Saturation field of competing exchange on the pendant-spin maple-leaf lattice, J = (1, −1, 1, 1)

Spins 1/2 sit on the infinite maple-leaf lattice with one extra site hanging from every site. Its 2D cell has twelve sites (A1 to A6, B1 to B6), and A6(0,−1) is A6 shifted by (0,−1) cells. Each cell's 21 bonds form four symmetry classes:
class 1, J₁ = 1: A1–A2, A1–A5, A2–A5, A3–A4, A3–A6, A4–A6 (making triangles)
class 2, J₂ = −1: A1–A6(0,−1), A2–A3, A4–A5(−1,0) (making dimers)
class 3, J₃ = 1: A1–A3(0,−1), A1–A4(1,0), A2–A4, A2–A6(0,−1), A3–A5, A5–A6(1,0) (making hexagons)
class 4, J₄ = 1: A1–B1, A2–B4, A3–B5, A4–B3, A5–B6, A6–B2 (to the pendant sites, making dimers)
H = Σ J Sᵢ·Sⱼ − h Σ Sᶻᵢ counts each bond once, with ħ = 1. Bound h*, the least h at which the fully polarized state is a ground state.

Bounds are rounded outwards (lower ones down, upper ones up). Gaps come from the printed bounds.

Let p₁, p₂, p₃, p₄ average the singlet projector Π = 1/4 − S·S by class, and n average ν = 1/2 − Sᶻ. A cell's energy exceeds the polarized state's by −6p₁ + 3p₂ − 6p₃ − 6p₄ + 12hn. Since 0 ≤ Πᵢⱼ ≤ νᵢ + νⱼ, and the antiferromagnetic couplings sum to 5 at A1 and 1 at B1, h* ≤ 5.

Give a magnon, or one flipped spin, the amplitudes u = −3, −6, −6, 7, 7, −3, 0, 0, −1, 1, 1, −1 on A1, A2, A3, A4, A5, A6, B1, B2, B3, B4, B5, B6, changing sign with each step along the second axis. A bond's Π is then (Δu)²/2, and by class Σ(Δu)² is 2 × 3² + 2 × 10² + 2 × 13² = 556, 36, 2 × 9² + 2 × 10² + 2 × 13² = 700 and 2 × 3² + 2 × 7² + 2 × 8² = 244. So h* ≥ (556 − 36 + 700 + 244)/(2 × 192) = 61/16 = 3.8125.

This optimized state lies below the polarized one for h under its entry, by interval arithmetic.
state | h* ≥
one magnon, with Bloch phases (120°, 120°) per cell | 3.896
A search for compact bound states of two, three or four magnons found none that beats one magnon.

Spread the coefficients of −6p₁ + 3p₂ − 6p₃ − 6p₄ + 12hn over a cluster to make an operator W, perhaps with added terms whose weights cancel over equivalent places. If W ≥ 0, then summing its symmetry copies shows that no state lies below the polarized one, so h* ≤ h. Here is one of 12 clusters tried with tuned weights, the best trade-off of bound and simplicity in its size range:
I, a triangle with two of its ten neighbours: A1, A2, A6(0,−1), A5, B2(0,−1)
The table has the best h at which a search by Newton's method certified each, to 0.001, with the number of free weights in brackets.
cluster | sites | equal weights | tuned weights | added pair terms | added three-site terms | gap relative to 3.896 | seconds
I | 5 | 5.558 | 3.897 (5) | 3.897 (9) | 3.897 (11) | 0.026% | 0.5

At h = 3.9, number the sites of I from 1 to 5 and share out these weights evenly:
Π, class 1, total −6: −0.49 over 1–2; −2.75 over 1–4; −2.76 over 2–4
Π, class 2, total 3: 3 over 1–3
Π, class 3, total −6: −6 over 2–3
Π, class 4, total −6: −6 over 3–5
ν, A sites, total 23.4: 2.07 over 1; 8.27 over 2; 8.92 over 3; 4.14 over 4
ν, B sites, total 23.4: 23.4 over 5
With 1 to 5 flipped spins, W's lowest levels are 0.0026, 0.45, 5.6, 20, 47. Interval Cholesky factorization proves W ≥ 0.0026 outside the polarized state, where it vanishes, so h* ≤ 3.9. The table's 3.897 comes from a separate certificate at that h, with the weights tuned to seven decimals.

The best upper bound is the table's entry for I with tuned weights, whose certificate isn't printed. So 3.896 ≤ h* ≤ 3.897. The two sides are only 0.001 apart.